Barta's rule for the spin-1/2 XXZ model on a graph of six sites and twelve bonds

The bonds ⟨ij⟩ are 1–2, 1–3, 1–4, 2–3, 2–4, 2–5, 3–4, 3–5, 3–6, 4–5, 4–6, 5–6. H = Σ J [SᵢˣSⱼˣ + SᵢʸSⱼʸ + Δ SᵢᶻSⱼᶻ], in the sector whose total Sᶻ is N below its maximum. Does Barta's rule, that E₀ ≥ min Hψ/ψ for positive ψ, apply to the lowest level E₀ of the sector named? Enclose that level.
  (a) N = 3; J = 4 on 3–4 and 8 elsewhere; Δ = 1; odd under the site swap (1 6)(2 5)(3 4), odd under the site swap (1 6)(2 5) and odd under ↑ ↔ ↓
  (b) N = 3; J = 4; Δ = −1/2; odd under the site swap (1 6)(2 5)(3 4), odd under the site swap (1 6)(2 5) and odd under ↑ ↔ ↓
  (c) N = 3; J = 4; Δ = 2; odd under the site swap (1 6)(2 5)(3 4), odd under the site swap (1 6)(2 5) and odd under ↑ ↔ ↓
  (d) N = 3; J = 4; Δ = 1; odd under the site swap (1 6)(2 5)(3 4), odd under the site swap (1 6)(2 5) and odd under ↑ ↔ ↓

Bounds are rounded outwards (lower ones down, upper ones up). Percentages come from the rounded numbers as printed.

(a) The amplitudes (with their weights) are ψ₁ on ↓↓↓↑↑↑ (4), ψ₂ on ↓↓↑↑↓↑ (4), ψ₃ on ↓↓↑↑↑↓ (4), ψ₄ on ↓↑↓↑↓↑ (4). Configurations unrelated to these vanish in this sector. The weight w counts the configurations that share an amplitude, up to a sign. H is symmetric for the squared norm Σ wψ², and ⟨H⟩ = Σ wψ(Hψ)/Σ wψ². Now
  (Hψ)₁ = 3ψ₁ + 8ψ₂ + 8ψ₃ + 4ψ₄
  (Hψ)₂ = 8ψ₁ − 5ψ₂ + 4ψ₃ + 8ψ₄
  (Hψ)₃ = 8ψ₁ + 4ψ₂ − 13ψ₃ − 8ψ₄
  (Hψ)₄ = 4ψ₁ + 8ψ₂ − 8ψ₃ − 5ψ₄
The rule needs every off-diagonal element of H to be negative or zero. Around ψ₂ → ψ₁ → ψ₃ → ψ₂ the elements are 8, 8, 4. An odd number are positive, and changing the signs of amplitudes keeps the elements' product. So they cannot all be made negative, and the rule does not apply.

For an upper bound, ψ = (−2, −3, 7, 5) has Hψ = (46, 67, −159, −113) and ⟨H⟩ = (−368 − 804 − 4452 − 2260)/(16 + 36 + 196 + 100) = −657/29 ≤ −22.6551. Yet (3, 2, 1, 1) goes to (37, 26, 11, 15), from which the rule would give the false E₀ ≥ 11.

Making every off-diagonal element negative can only lower E₀, as replacing ψ by |ψ| shows, and then the rule holds. That matrix maps (7, 9, 12, 9) to (−183, −221, −320, −241), so E₀ ≥ −241/9 ≥ −26.7778. Completing squares keeps the signs:
  ⟨ψ|H + 23|ψ⟩ = (8/5)(4ψ₁ + 2ψ₂ + 5ψ₃ − 4ψ₄)² + (8/145)(26ψ₁ + 28ψ₂ + 29ψ₄)² + (8/2349)(−76ψ₁ + 81ψ₂)² + (1736/81)ψ₁² ≥ 0,
so E₀ ≥ −23.

Hence −23 ≤ E₀ ≤ −22.6551, a gap of 2.5% of the trial energy's depth below the best unsymmetrized configuration (at −9). Numerically (uncertified) E₀ ≈ −22.6569, so the lower bound has over 99% of the slack.

(b) Now
  (Hψ)₁ = 2ψ₁ + 4ψ₂ + 4ψ₃ + 2ψ₄
  (Hψ)₂ = 4ψ₁ + ψ₂ + 2ψ₃ + 4ψ₄
  (Hψ)₃ = 4ψ₁ + 2ψ₂ − 4ψ₄
  (Hψ)₄ = 2ψ₁ + 4ψ₂ − 4ψ₃ + 4ψ₄
Around ψ₂ → ψ₁ → ψ₃ → ψ₂ the elements are 4, 4, 2, so again the rule does not apply.

For an upper bound, ψ = (−4, −4, 9, 6) has Hψ = (24, 22, −48, −36) and ⟨H⟩ = (−384 − 352 − 1728 − 864)/(64 + 64 + 324 + 144) = −832/149 ≤ −5.5838. Yet (3, 3, 1, 2) goes to (26, 25, 10, 22), from which the rule would give the false E₀ ≥ 25/3.

With its off-diagonal elements made negative, H maps (11, 11, 12, 9) to (−88, −93, −102, −78), so E₀ ≥ −26/3 ≥ −8.6667. Better,
  ⟨ψ|H + 17/3|ψ⟩ = (4/15)(6ψ₁ + 10ψ₂ + 3ψ₃ + 6ψ₄)² + (4/285)(21ψ₁ + 38ψ₃ − 39ψ₄)² + (2/3135)(141ψ₁ + 110ψ₄)² + (362/165)ψ₁² ≥ 0,
so E₀ ≥ −17/3.

Hence −5.6667 ≤ E₀ ≤ −5.5838, a gap of 1.5% of the trial energy's depth below the best unsymmetrized configuration (at 0). Numerically E₀ ≈ −5.5925, so the lower bound has 90% of the slack.

(c) Now
  (Hψ)₁ = 2ψ₁ + 4ψ₂ + 4ψ₃ + 2ψ₄
  (Hψ)₂ = 4ψ₁ − 4ψ₂ + 2ψ₃ + 4ψ₄
  (Hψ)₃ = 4ψ₁ + 2ψ₂ − 10ψ₃ − 4ψ₄
  (Hψ)₄ = 2ψ₁ + 4ψ₂ − 4ψ₃ − 6ψ₄
Around ψ₂ → ψ₁ → ψ₃ → ψ₂ the elements are 4, 4, 2, so again the rule does not apply.

For an upper bound, ψ = (−2, −3, 8, 6) has Hψ = (28, 44, −118, −84) and ⟨H⟩ = (−224 − 528 − 3776 − 2016)/(16 + 36 + 256 + 144) = −1636/113 ≤ −14.4778. Yet (3, 2, 1, 1) goes to (20, 10, 2, 4), from which the rule would give the false E₀ ≥ 2.

With its off-diagonal elements made negative, H maps (3, 4, 7, 5) to (−48, −62, −110, −80), so E₀ ≥ −16. Better,
  ⟨ψ|H + 15|ψ⟩ = (4/5)(4ψ₁ + 2ψ₂ + 5ψ₃ − 4ψ₄)² + (4/145)(26ψ₁ + 28ψ₂ + 29ψ₄)² + (4/4031)(−76ψ₁ + 139ψ₂)² + (4284/139)ψ₁² ≥ 0,
so E₀ ≥ −15.

Hence −15 ≤ E₀ ≤ −14.4778, a gap of 8.1% of the trial energy's depth below the best unsymmetrized configuration (at −8). Numerically E₀ ≈ −14.4887, so the lower bound has 98% of the slack.

(d) Now
  (Hψ)₁ = 2ψ₁ + 4ψ₂ + 4ψ₃ + 2ψ₄
  (Hψ)₂ = 4ψ₁ − 2ψ₂ + 2ψ₃ + 4ψ₄
  (Hψ)₃ = 4ψ₁ + 2ψ₂ − 6ψ₃ − 4ψ₄
  (Hψ)₄ = 2ψ₁ + 4ψ₂ − 4ψ₃ − 2ψ₄
Around ψ₂ → ψ₁ → ψ₃ → ψ₂ the elements are 4, 4, 2, so again the rule does not apply.

For an upper bound, ψ = (−2, −3, 7, 5) has Hψ = (22, 32, −76, −54) and ⟨H⟩ = (−176 − 384 − 2128 − 1080)/(16 + 36 + 196 + 100) = −314/29 ≤ −10.8275. Yet (3, 2, 1, 1) goes to (20, 14, 6, 8), from which the rule would give the false E₀ ≥ 6.

With its off-diagonal elements made negative, H maps (7, 9, 12, 9) to (−88, −106, −154, −116), so E₀ ≥ −116/9 ≥ −12.8889. Better,
  ⟨ψ|H + 11|ψ⟩ = (4/5)(4ψ₁ + 2ψ₂ + 5ψ₃ − 4ψ₄)² + (4/145)(26ψ₁ + 28ψ₂ + 29ψ₄)² + (4/2349)(−76ψ₁ + 81ψ₂)² + (868/81)ψ₁² ≥ 0,
so E₀ ≥ −11.

Hence −11 ≤ E₀ ≤ −10.8275, a gap of 2.5% of the trial energy's depth below the best unsymmetrized configuration (at −4). Numerically E₀ ≈ −10.8284, so the lower bound has over 99% of the slack.